Local-energy lower bounds in the ³S sector of charges −1, −1, +2 with masses 1, 1, 0.5

Particles 1, 2 and 3 have charges −1, −1, +2 and masses 1, 1, 0.5, and move in continuous space. The first two are identical, with spin ½. With ħ = 1,
H = p₁²/2 + p₂²/2 + p₃² − 2/r₁ − 2/r₂ + 1/r₁₂,
where r₁ and r₂ are measured from particle 3 and p₃ = −p₁ − p₂.
The ³S sector has L = 0, even parity and antisymmetry in the positions of 1 and 2. Its continuum starts at E∞ = −2/3, the 1s energy of the pair (1, 3), whose reduced mass is 1/3. Bound the bottom E₁ of its spectrum from below without knowing any higher level, with gaps relative to the binding energy B = E∞ − E₁.

Bounds and the final range are rounded outwards (lower ends down, upper ends up). Gaps come from the printed numbers.

Barta's inequality. Exchange symmetry forces a node on r₁ = r₂. Take φ = N exp(−S) with N = (r₂² − r₁²), which needn't be normalizable. Writing ψ = φf gives ⟨H⟩ = ∫ |φ|² Σᵢ|∇ᵢf|²/(2mᵢ) + ⟨Hφ/φ⟩, so E₁ is at least the infimum of the local energy Hφ/φ = V + Σᵢ(ΔᵢS − |∇ᵢS|² + 2∇ᵢS·∇ᵢN/N)/(2mᵢ), as the kinetic energy annihilates N. The poles of the potential V cancel if S's slope in each distance is exactly that pair's reduced mass times its attraction, divided by 1 plus the order of N's zero where that pair meets, here (1/3) × 2 and −0.5 × 1/2. That gives S₀ = (2/3)r₁ + (2/3)r₂ − 0.25r₁₂ and, with θᵢ the angle at particle i,
Hφ/φ = −67/48 + (1/6) cos θ₁ + (1/6) cos θ₂ − (8/9) cos θ₃ + (4 + (8/3) cos θ₃)/(r₁ + r₂),
whose last term is positive and vanishes far out. The rest is least on a straight line, since a stationary triangle would need all three cosines' coefficients to share a strict sign. With particle 1, 2 or 3 in the middle it is −329/144, −329/144 or −25/144, so E₁ ≥ −329/144. Dropping the repulsion and p₃² gives −2.5, which is worse. From above, 142 Hylleraas terms give E₁ ≤ −0.733334, which sets the scale B ≈ 0.06667.

Cubic corrections. Take S = S₀ + P/(ℓ² + r₁² + r₂²) with ℓ = 10, where the cubic P leaves those slopes unchanged wherever two particles meet. Hφ/φ is concave in P, so the best P solves a convex problem. Its terms were dropped one at a time, always the one least missed on a sample of triangles. The table admits them in the reverse order, and gives the best bound so far:
term added | E₁ ≥ | gap/B
(r₁³ + r₂³) | −1.328 | 8.9
(r₁ + r₂)(r₁r₂ − r₁₂²) | −1.037 | 4.6
r₁₂³ | −1.032 | 4.5
[r₁r₂(r₁ + r₂ − r₁₂) + r₁₂(r₁² + r₂²)/2] | −0.972 | 3.6
(r₁² + r₂²) | −0.917 | 2.8
r₁₂² | −0.902 | 2.5
With all the terms, ℓ = 2 gives −1.057, ℓ = 5 gives −0.96 and ℓ = 30 gives −1.007.

Certificates. Clearing denominators turns Hφ/φ − E into a polynomial of degree 12, and its Bernstein coefficients are checked to be nonnegative on boxes of size and shape that cover all triangles, however large. With P's coefficients rounded, which can cost a little,
P = −0.68(r₁³ + r₂³) proves E₁ ≥ −1.332;
P = −0.36(r₁³ + r₂³) − 0.19(r₁ + r₂)(r₁r₂ − r₁₂²) proves E₁ ≥ −1.054;
P = −2.4(r₁² + r₂²) − 0.5(r₁³ + r₂³) − 0.19r₁₂³ − 0.37(r₁ + r₂)(r₁r₂ − r₁₂²) + 0.36[r₁r₂(r₁ + r₂ − r₁₂) + r₁₂(r₁² + r₂²)/2] proves E₁ ≥ −0.919. On a few triangles, the local energy of S₀ compares as follows with that for the last P, whose three parts use the unrounded slopes:
r₁, r₂, r₁₂ | Hφ/φ for S₀ | S's three slopes | V | terms linear in S | quadratic term | Hφ/φ
3, 6, 6 | −0.91 | 0.557, 0.310, −0.105 | −0.833 | 0.611 | −0.665 | −0.887
3, 15, 12 | −1.91 | 0.649, 0.110, 0.0604 | −0.72 | 0.83 | −0.76 | −0.65
3, 15, 18 | −0.10 | 0.740, 0.232, −0.00749 | −0.74 | 0.62 | −0.55 | −0.67
6, 30, 30 | −1.19 | 0.712, 0.125, 0.126 | −0.37 | 0.38 | −0.84 | −0.83
9, 12, 15 | −0.97 | 0.468, 0.272, 0.0776 | −0.322 | 0.038 | −0.483 | −0.767
12, 15, 3 | −2.04 | 0.442, 0.260, −0.130 | 0.03 | 0.08 | −0.66 | −0.55

What holds the cubic bound down at ℓ = 10. The dual optimum (uncertified) is a distribution over the triangles where Hφ/φ is least, here with r₁ ≤ r₂. Each row merges nearby triangles and shows the heaviest:
weight | r₁, r₂, r₁₂
35% | 9.7, 28.7, 37.2
32% | 1.69, 4.41, 2.72 (flat)
32% | infinitely large, as ≈ 0 : 1.00 : 1.00 (flat)
1% | ≈ 0, 6.72, 6.72 (flat)
< 1% | all others

Higher degrees. Take S = S₀ + P/(ℓ² + r₁² + r₂²)ⁿ, with P of degree 2n + 1 and ℓ from a coarse scan:
n | coefficients | ℓ | E₁ ≥ | gap/B | seconds
1 | 6 | 10 | −0.902 | 2.5 | 0.5
2 | 23 | 20 | −0.74056 | 0.11 | 2
3 | 55 | 10 | −0.7348 | 0.022 | 7
4 | 106 | 10 | −0.733533 | 0.0030 | 50
So −0.733533 ≤ E₁ ≤ −0.733334. The binding energy lies between 0.066667 and 0.066867.